The monomer–dimer gas on a two-dimensional net with coordination 3, 4 and 5

The infinite net has sites A, B and C in each cell (r₁,r₂). The bonds are A–A(1,0), A–B, B–C, B–C(−1,0), B–C(0,−1), C–C(1,0) and their translates, where a bare letter means cell 0. Dimers cover bonds, no two sharing a site, with activity z = 1/4. Bound the pressure p = lim (ln Z)/N per site.

Bounds are rounded outwards (lower ones down, upper ones up). Gaps and percentages come from the printed numbers.

By Heilmann–Lieb the matching polynomial's roots are real, with squares x ≤ 4(5 − 1) = 16. So p is the mean of g(x) = ½ ln(1 + (1/4)x), whose derivatives alternate in sign. By Godsil, ⟨xᵏ⟩ counts closed walks of length 2k on the tree of self-avoiding paths.

From A, the paths of 1, 2, … steps number 3, 7, 22, 74, 234, and the closed walks of 2, 4, … steps 3, 3² + 2×2 + 3 = 16, 3³ + 2×3×7 + 2×2² + 3² + 22 = 108, then 856 and 7634.
From B, the paths of 1, 2, … steps number 4, 14, 44, 134, 408, and the closed walks of 2, 4, … steps 4, 4² + 2 + 3×4 = 30, 4³ + 2×4×14 + 2² + 3×4² + 44 = 272, then 2706 and 28432.
From C, the paths of 1, 2, … steps number 5, 17, 52, 160, 476, and the closed walks of 2, 4, … steps 5, 5² + 3×3 + 2×4 = 42, 5³ + 2×5×17 + 3×3² + 2×4² + 52 = 406, then 4198 and 45196.
With one ring of 3 bonds per cell, the mean first departs from that on the tree of all non-reversing paths at k = 3: 264 − 6×1/3 = 262.

For k = 0, 1, …, the moments mₖ = ⟨xᵏ⟩ begin 1, 4, 88/3, 262, 7760/3, 81262/3, 883702/3, 3287078. The means of (16 − x)xᵏ begin 12, 104/3, 622/3, 4816/3, 42898/3, 138830.

A Gauss, Radau or Lobatto rule replaces the spectrum by a few weighted nodes with the same moments up to order K, fixing none, one or both ends of x's range as nodes. The others are the roots of a polynomial that is orthogonal under the weight which vanishes at those ends. The rule integrates a Hermite interpolant of g, whose remainder has one sign, so rules with a node at 0 give lower bounds and the others upper bounds.
K = 1: Lobatto gives (3/4) g(0) + (1/4) g(16), so p ≥ 0.201.
   Gauss gives g(4), so p ≤ 0.347.
K = 2: Radau gives (5/11) g(0) + (6/11) g(22/3), so p ≥ 0.284.
   Radau gives (54/59) g(26/9) + (5/59) g(16) ≈ 0.249 + 0.068, so p ≤ 0.317.
K = 3: Lobatto gives 0.3877 g(0) + 0.57852 g(311/52) + (211/6252) g(16) ≈ 0 + 0.26449 + 0.02716, so p ≥ 0.2916.
   Gauss, from the roots of 60x² − 651x + 844, gives 0.6818 g(1.505) + 0.3182 g(9.345) ≈ 0.1089 + 0.1917, so p ≤ 0.3006.
K = 4: Radau, from the roots of 422x² − 5988x + 16271, gives 0.2887 g(0) + 0.50809 g(3.6627) + 0.20320 g(10.527) ≈ 0 + 0.1651 + 0.1310, so p ≥ 0.2961.
   Radau, from the roots of 2894x² − 27172x + 28495, gives 0.61516 g(1.2028) + 0.37080 g(8.1863) + 0.014039 g(16) ≈ 0.0809 + 0.2065 + 0.0113, so p ≤ 0.2987.
K = 5: Lobatto, from the roots of 5699x² − 73292x + 174435, gives 0.2630 g(0) + 0.486599 g(3.15304) + 0.244841 g(9.70746) + 0.0055593 g(16) ≈ 0 + 0.141416 + 0.150779 + 0.004474, so p ≥ 0.29666.
   Gauss, from the roots of 14093x³ − 243672x² + 1017509x − 614690, gives 0.47758 g(0.72457) + 0.37728 g(5.3830) + 0.145141 g(11.1827) ≈ 0.039754 + 0.160835 + 0.096799, so p ≤ 0.29739.
K = 6: Radau, from the roots of 307345x³ − 6294174x² + 36097261x − 51194617, gives 0.2131 g(0) + 0.40122 g(2.1221) + 0.2744 g(6.780) + 0.111265 g(11.5770) ≈ 0 + 0.08538 + 0.13602 + 0.07563, so p ≥ 0.29703.
   Radau, from the roots of 5505175x³ − 88464762x² + 334364731x − 173938135, gives 0.44228 g(0.61708) + 0.380683 g(4.81199) + 0.17489 g(10.640) + 0.002148 g(16) ≈ 0.031727 + 0.150335 + 0.113457 + 0.001729, so p ≤ 0.29725.

Gaps are relative to the last row's midpoint, p ≈ 0.297, and some odd K are skipped.
K | p ≥ | p ≤ | gap/p
6 | 0.29703 | 0.29725 | 0.074%
7 | 0.297077 | 0.297143 | 0.022%
8 | 0.297110 | 0.297130 | 0.0067%
10 | 0.2971168 | 0.2971188 | 0.00067%
12 | 0.29711753 | 0.29711773 | 6.7×10⁻⁵%
These rules and 15 exact moments took 2 s. The Mayer series begins 1/2 − 11/24 + 131/192 − 485/384 ≈ −0.5391, with growing terms from the second on. Over a range of z, K = 8 gives:
z | p ≥ | p ≤
1/16 | 0.103743 | 0.103744
1/8 | 0.181209 | 0.181211
1/4 | 0.297110 | 0.297130
1/2 | 0.45519 | 0.45549
1 | 0.6533 | 0.6556
5/2 | 0.964 | 0.979

The covered share of the sites is ρ = ⟨zx/(1 + zx)⟩. Its derivatives in x alternate too, and the rules without the top node are Padé approximants. These are the first few.
ρ ≤ 4z/(1 + 4z) = 0.5000
ρ ≥ 12z/(3 + 22z) ≥ 0.3529
ρ ≤ (240z + 844z²)/(60 + 651z + 844z²) ≤ 0.4093
ρ ≥ (5064z + 34720z²)/(1266 + 17964z + 48813z²) ≥ 0.3901
ρ ≤ (169116z + 1683880z² + 1844070z³)/(42279 + 731016z + 3052527z² + 1844070z³) ≤ 0.3966
K = 12 gives 0.3949333 ≤ ρ ≤ 0.3949359. The Bethe approximation, which ignores rings, gives p ≈ 0.29745, and that lies 0.11% of p above the upper bound.